Which excitation classes a density-matrix bound needs: [4]radialene (C₈H₈), (8e, 8o)

The model geometry is planar D4h, with these bond lengths in Å: C1–C2, C3–C4, C5–C6, C7–C8 1.33; C2–C3, C2–C7, C3–C5, C5–C7 1.48; C1–H1, C1–H2, C4–H3, C4–H4, C6–H5, C6–H6, C8–H7, C8–H8 1.08. Angle: H1–C1–C2 122°. H is the Coulomb Hamiltonian of 8 electrons in the 8 natural orbitals of a ¹Ag CASSCF/6-31G solution, with 24 inner orbitals (9 ag, 3 b₃g, 6 b₁u, 6 b₂u) kept full. This finite model is defined by its integrals in double precision, and its lower bounds say nothing about the continuum.

Orbitals (D2h labels; main atomic weights):
1 (b₃u): π(C–C); C2/C3/C5/C7 2p 76%, C1/C4/C6/C8 2p 24%
2 (b₁g): π(C3–C4, C7–C8); C4/C8 2p 52%, C3/C7 2p 48%
3 (b₂g): π(C1–C2, C5–C6); C1/C6 2p 52%, C2/C5 2p 48%
4 (b₃u): nonbonding π; C1/C4/C6/C8 2p 74%, C2/C3/C5/C7 2p 25%
5 (b₃u): nonbonding π; C1/C4/C6/C8 2p 76%, C2/C3/C5/C7 2p 24%
6 (b₁g): π*(C3–C4, C7–C8); C3/C7 2p 52%, C4/C8 2p 48%
7 (b₂g): π*(C1–C2, C5–C6); C2/C5 2p 52%, C1/C6 2p 48%
8 (b₃u): π*(C–C); C2/C3/C5/C7 2p 74%, C1/C4/C6/C8 2p 25%

The determinant Φ with occupations |22220000⟩ lies at −307.3707 hartree. E is H's lowest singlet eigenvalue, in millihartree (mEh) from there, and −E will be called the correlation energy. If operators are sorted by whether each index is filled or empty in Φ, which classes tighten the lower bound?

Energy bounds are rounded outwards (lower ones down, upper ones up). The gaps and percentages that follow come from the printed numbers.

⟨H⟩ is linear in the one- and two-electron density matrices (the moments), so its minimum under conditions that every state obeys is a lower bound, here certified in interval arithmetic. The minimizing moments are called the optimum. With annihilators a, occupations n = a†a and their total N, ⟨B†B⟩ ≥ 0 for any linear combination B of monomials aa (D), a†a† (Q) or a†a (G). For aaa (T1) or a†aa (T2), the three-electron terms cancel in ⟨B†B + BB†⟩ ≥ 0. The moments are spin-invariant, and obey the sum rules ⟨X(N − 8)⟩ = ⟨XS_z⟩ = 0 for X = 1 or a†a.

Full CI (492 ¹Ag functions) gives a state Ψ with the leading weights |22220000⟩ 0.815, |21211100⟩ 0.025, |22111010⟩ 0.025, |22202000⟩ 0.023, |20220200⟩ 0.011, |22020020⟩ 0.011 and occupations 1.946, 1.904, 1.904, 1.851, 0.164, 0.092, 0.092, 0.047. Ψ proves E ≤ −122.415 and is numerically exact, so a lower bound's gap to that is its own slack. DQG gives E ≥ −133.98 in 0.2 s, a gap of 11.565 mEh, or 9.4% of the correlation energy.

Write o for an annihilator on the filled orbitals 1, 2, 3 and 4, and v for one on the empty 5, 6, 7 and 8. The column Φ has ⟨B†B⟩, or ⟨B†B + BB†⟩, in Φ for a monomial B on distinct spin orbitals. Moments are uncertified. Barring one class of monomials from the B of DQG gives:
class | monomials | Φ | E ≥ without it | factor on the gap
oo (D) | C(8,2) = 28 | 1 | −135.92 | ×1.17
ov (D) | 8×8 = 64 | 0 | −135.86 | ×1.16
vv (D) | C(8,2) = 28 | 0 | −136.29 | ×1.20
o†o† (Q) | C(8,2) = 28 | 0 | −135.14 | ×1.10
o†v† (Q) | 8×8 = 64 | 0 | −134.95 | ×1.08
v†v† (Q) | C(8,2) = 28 | 1 | −135.05 | ×1.09
o†o (G) | 8×8 = 64 | 0 | −329 | ×17.9
o†v (G) | 8×8 = 64 | 0 | −285.9 | ×14.1
v†o (G) | 8×8 = 64 | 1 | −280.5 | ×13.7
v†v (G) | 8×8 = 64 | 0 | −317.2 | ×16.8

Without vv, the optimum violates D, for example on orbitals 1 [π(C–C)] and 8 [π*(C–C)]. Take B₁ = a₁↓a₁↑ and B₂ = a₈↓a₈↑.
rounded mean of | Ψ | optimum
B₁†B₁ = n₁↑n₁↓ | 0.952 | 0.950
B₂†B₂ = n₈↑n₈↓ | 0.004 | −0.002
B₁†B₂ = a†₁↑a†₁↓a₈↓a₈↑ | −0.033 | −0.070
The last column's −0.002 for B₂ is already impossible, and the cross term makes it worse. For B = B₁ + 8B₂, ⟨B†B⟩ = 0.950 − 64×0.002 − 16×0.070 = −0.298, against 0.680 in Ψ.

Without o†o†, the optimum violates Q, for example on orbitals 1 [π(C–C)], 2 [π(C3–C4, C7–C8)] and 7 [π*(C1–C2, C5–C6)]. Take B₁ = a†₇↑a†₇↓, B₂ = a†₂↑a†₂↓ and B₃ = a†₁↑a†₁↓.
rounded mean of | Ψ | optimum
B₁†B₁ = (1−n₇↑)(1−n₇↓) = 1 − n₇↑ − n₇↓ + n₇↑n₇↓ | 0.930 | 0.937
B₂†B₂ = (1−n₂↑)(1−n₂↓) = 1 − n₂↑ − n₂↓ + n₂↑n₂↓ | 0.024 | 0.040
B₃†B₃ = (1−n₁↑)(1−n₁↓) = 1 − n₁↑ − n₁↓ + n₁↑n₁↓ | 0.006 | 0.005
B₁†B₂ = a₇↓a₇↑a†₂↑a†₂↓ = a†₂↑a†₂↓a₇↓a₇↑ | 0.002 | 0.033
B₁†B₃ = a₇↓a₇↑a†₁↑a†₁↓ = a†₁↑a†₁↓a₇↓a₇↑ | −0.037 | −0.068
B₂†B₃ = a₂↓a₂↑a†₁↑a†₁↓ = a†₁↑a†₁↓a₂↓a₂↑ | 0.007 | 0.014
For B = B₁ − 3B₂ + 8B₃, the last column gives ⟨B†B⟩ = 0.937 + 9×0.040 + 64×0.005 − 6×0.033 − 16×0.068 − 48×0.014 = −0.341, against 0.590 in Ψ.

Without o†o, the optimum violates G, for example on orbitals 1 [π(C–C)] and 3 [π(C1–C2, C5–C6)]. Take B₁ = a†₃↓a₁↓ and B₂ = a†₁↑a₃↑.
rounded mean of | Ψ | optimum
B₁†B₁ = n₁↓(1−n₃↓) = n₁↓ − n₁↓n₃↓ | 0.046 | 0.188
B₂†B₂ = (1−n₁↑)n₃↑ = n₃↑ − n₁↑n₃↑ | 0.025 | 0.091
B₁†B₂ = a†₁↓a₃↓a†₁↑a₃↑ = a†₁↑a†₁↓a₃↓a₃↑ | 0.007 | −0.337
In the last column the cross term's size exceeds the Cauchy–Schwarz limit √(0.188×0.091) = 0.131. For B = B₁ + B₂, ⟨B†B⟩ = 0.188 + 0.091 − 2×0.337 = −0.395, against 0.085 in Ψ.

Now add one three-index class to DQG. An eigenvalue is the least value of a condition's mean square over B with coefficients of norm 1, here at the DQG optimum (– if above −10⁻⁵).
class | monomials | Φ | eigenvalue | E ≥ | gap closed
ooo (T1) | C(8,3) = 56 | 1 | – | −133.98 | 0%
oov (T1) | C(8,2)×8 = 224 | 0 | −0.017 | −131.67 | 20%
ovv (T1) | 8×C(8,2) = 224 | 0 | −0.017 | −131.92 | 18%
vvv (T1) | C(8,3) = 56 | 1 | – | −133.98 | 0%
o†oo (T2) | 8×C(8,2) = 224 | 0 | −0.015 | −133.81 | 1.5%
o†ov (T2) | 8×8×8 = 512 | 0 | −0.016 | −132.06 | 17%
o†vv (T2) | 8×C(8,2) = 224 | 1 | – | −133.98 | 0%
v†oo (T2) | 8×C(8,2) = 224 | 1 | – | −133.98 | 0%
v†ov (T2) | 8×8×8 = 512 | 0 | −0.017 | −131.53 | 21%
v†vv (T2) | 8×C(8,2) = 224 | 0 | −0.011 | −133.77 | 1.8%

Within v†ov, the DQG optimum violates T2, for example on orbitals 3 [π(C1–C2, C5–C6)], 6 [π*(C3–C4, C7–C8)] and 7 [π*(C1–C2, C5–C6)]. Take B₁ = a†₆↓a₇↑a₃↓ and B₂ = a†₆↑a₇↑a₃↑ (braces are anticommutators).
rounded mean of | Ψ | DQG
{B₁†, B₁} = n₃↓(1−n₆↓)n₇↑ + (1−n₃↓)n₆↓(1−n₇↑) = n₆↓ − n₃↓n₆↓ + n₃↓n₇↑ − n₆↓n₇↑ | 0.0203 | 0.0034
{B₂†, B₂} = n₃↑(1−n₆↑)n₇↑ + (1−n₃↑)n₆↑(1−n₇↑) | 0.0202 | 0.0008
{B₁†, B₂} = −[n₇↑ + (1−n₇↑)]a†₃↓a†₆↑a₆↓a₃↑ = −a†₃↓a†₆↑a₆↓a₃↑ | 0.0006 | −0.0061
In the last column the cross term's size exceeds the Cauchy–Schwarz limit √(0.0034×0.0008) = 0.0016. For B = B₁ + B₂, ⟨B†B + BB†⟩ = 0.0034 + 0.0008 − 2×0.0061 = −0.0080, against 0.0417 in Ψ. Alone, this 2×2 block gives E ≥ −133.96, closing 0.2% of the gap.

Two classes in the same B also bring their cross terms. The best six of the 21 pairs within T1 or T2:
pair | their separate shares | E ≥ | gap closed
oov with ovv | 20% and 18% | −129.07 | 42%
o†ov with v†ov | 17% and 21% | −129.32 | 40%
o†vv with v†ov | 0% and 21% | −129.64 | 38%
o†ov with v†vv | 17% and 1.8% | −129.65 | 37%
oov with vvv | 20% and 0% | −129.94 | 35%
o†oo with v†ov | 1.5% and 21% | −129.99 | 35%

Across oov and ovv, the DQG optimum violates T1, for example on orbitals 2 [π(C3–C4, C7–C8)], 4, 5 [nonbonding π] and 6 [π*(C3–C4, C7–C8)]. Take B₁ = a₆↑a₅↓a₂↑, B₂ = a₆↓a₅↑a₂↑ and B₃ = a₆↓a₄↑a₂↑.
rounded mean of | Ψ | DQG
{B₁†, B₁} = n₂↑n₅↓n₆↑ + (1−n₂↑)(1−n₅↓)(1−n₆↑) = 1 − n₂↑ − n₅↓ − n₆↑ + n₂↑n₅↓ + n₂↑n₆↑ + n₅↓n₆↑ | 0.0235 | 0.0131
{B₂†, B₂} = n₂↑n₅↑n₆↓ + (1−n₂↑)(1−n₅↑)(1−n₆↓) | 0.0220 | 0.0098
{B₃†, B₃} = n₂↑n₄↑n₆↓ + (1−n₂↑)(1−n₄↑)(1−n₆↓) | 0.0084 | 0.0005
{B₁†, B₂} = [n₂↑ + (1−n₂↑)]a†₅↓a†₆↑a₆↓a₅↑ = a†₅↓a†₆↑a₆↓a₅↑ | −0.0160 | −0.0117
{B₁†, B₃} = [n₂↑ + (1−n₂↑)]a†₅↓a†₆↑a₆↓a₄↑ = a†₅↓a†₆↑a₆↓a₄↑ | −0.0003 | −0.0023
{B₂†, B₃} = [n₂↑n₆↓ − (1−n₂↑)(1−n₆↓)]a†₅↑a₄↑ = −(1 − n₂↑ − n₆↓)a†₅↑a₄↑ | −0.0004 | −0.0002
For B = B₁ + B₂ + B₃, the last column gives ⟨B†B + BB†⟩ = 0.0131 + 0.0098 + 0.0005 − 2×0.0117 − 2×0.0023 − 2×0.0002 = −0.0050, against 0.0205 in Ψ. Alone, this 3×3 block gives E ≥ −133.96, closing 0.2% of the gap.

Across o†ov and v†ov, the DQG optimum violates T2, for example on orbitals 2 [π(C3–C4, C7–C8)], 3 [π(C1–C2, C5–C6)], 6 [π*(C3–C4, C7–C8)] and 7 [π*(C1–C2, C5–C6)]. Take B₁ = a†₂↓a₇↓a₃↑, B₂ = a†₂↑a₇↑a₃↑ and B₃ = a†₆↑a₇↑a₃↑.
rounded mean of | Ψ | DQG
{B₁†, B₁} = (1−n₂↓)n₃↑n₇↓ + n₂↓(1−n₃↑)(1−n₇↓) = n₂↓ − n₂↓n₃↑ − n₂↓n₇↓ + n₃↑n₇↓ | 0.0221 | 0.0054
{B₂†, B₂} = (1−n₂↑)n₃↑n₇↑ + n₂↑(1−n₃↑)(1−n₇↑) | 0.0219 | 0.0054
{B₃†, B₃} = n₃↑(1−n₆↑)n₇↑ + (1−n₃↑)n₆↑(1−n₇↑) | 0.0202 | 0.0008
{B₁†, B₂} = −[n₃↑ + (1−n₃↑)]a†₂↑a†₇↓a₇↑a₂↓ = −a†₂↑a†₇↓a₇↑a₂↓ | 0.0006 | −0.0061
{B₁†, B₃} = −[n₃↑ + (1−n₃↑)]a†₆↑a†₇↓a₇↑a₂↓ = −a†₆↑a†₇↓a₇↑a₂↓ | 0.0009 | 0.0028
{B₂†, B₃} = −[n₃↑n₇↑ − (1−n₃↑)(1−n₇↑)]a†₆↑a₂↑ = (1 − n₃↑ − n₇↑)a†₆↑a₂↑ | 0.0006 | 0.0011
For B = B₁ + B₂ − B₃, the last column gives ⟨B†B + BB†⟩ = 0.0054 + 0.0054 + 0.0008 − 2×0.0061 − 2×0.0028 − 2×0.0011 = −0.0084, against 0.0624 in Ψ. Alone, this 3×3 block gives E ≥ −133.96, closing 0.2% of the gap.

From the best pair, classes are added according to the eigenvalue that they expose at the last optimum.
added | eigenvalue | spin-adapted operators | E ≥ | gap over −E | DQG gap closed | seconds
oov, ovv | −0.019 | 176 | −129.07 | 5.4% | 42% | 0.4
vvv | −0.012 | 200 | −126.52 | 3.4% | 65% | 0.7
ooo | −0.0017 | 224 | −125.80 | 2.8% | 71% | 0.6
o†vv, v†ov | −0.0014 | 504 | −125.36 | 2.4% | 75% | 0.9
o†oo | −0.0014 | 592 | −124.78 | 1.9% | 80% | 1.3
v†vv | −0.00098 | 680 | −124.411 | 1.6% | 83% | 1.6
o†ov | −0.00080 | 872 | −123.484 | 0.87% | 91% | 2.9
v†oo | −0.00024 | 960 | −122.725 | 0.25% | 97% | 3.0

With 18% of the operators, oov and ovv bring 44% of what all of T1 and T2 bring.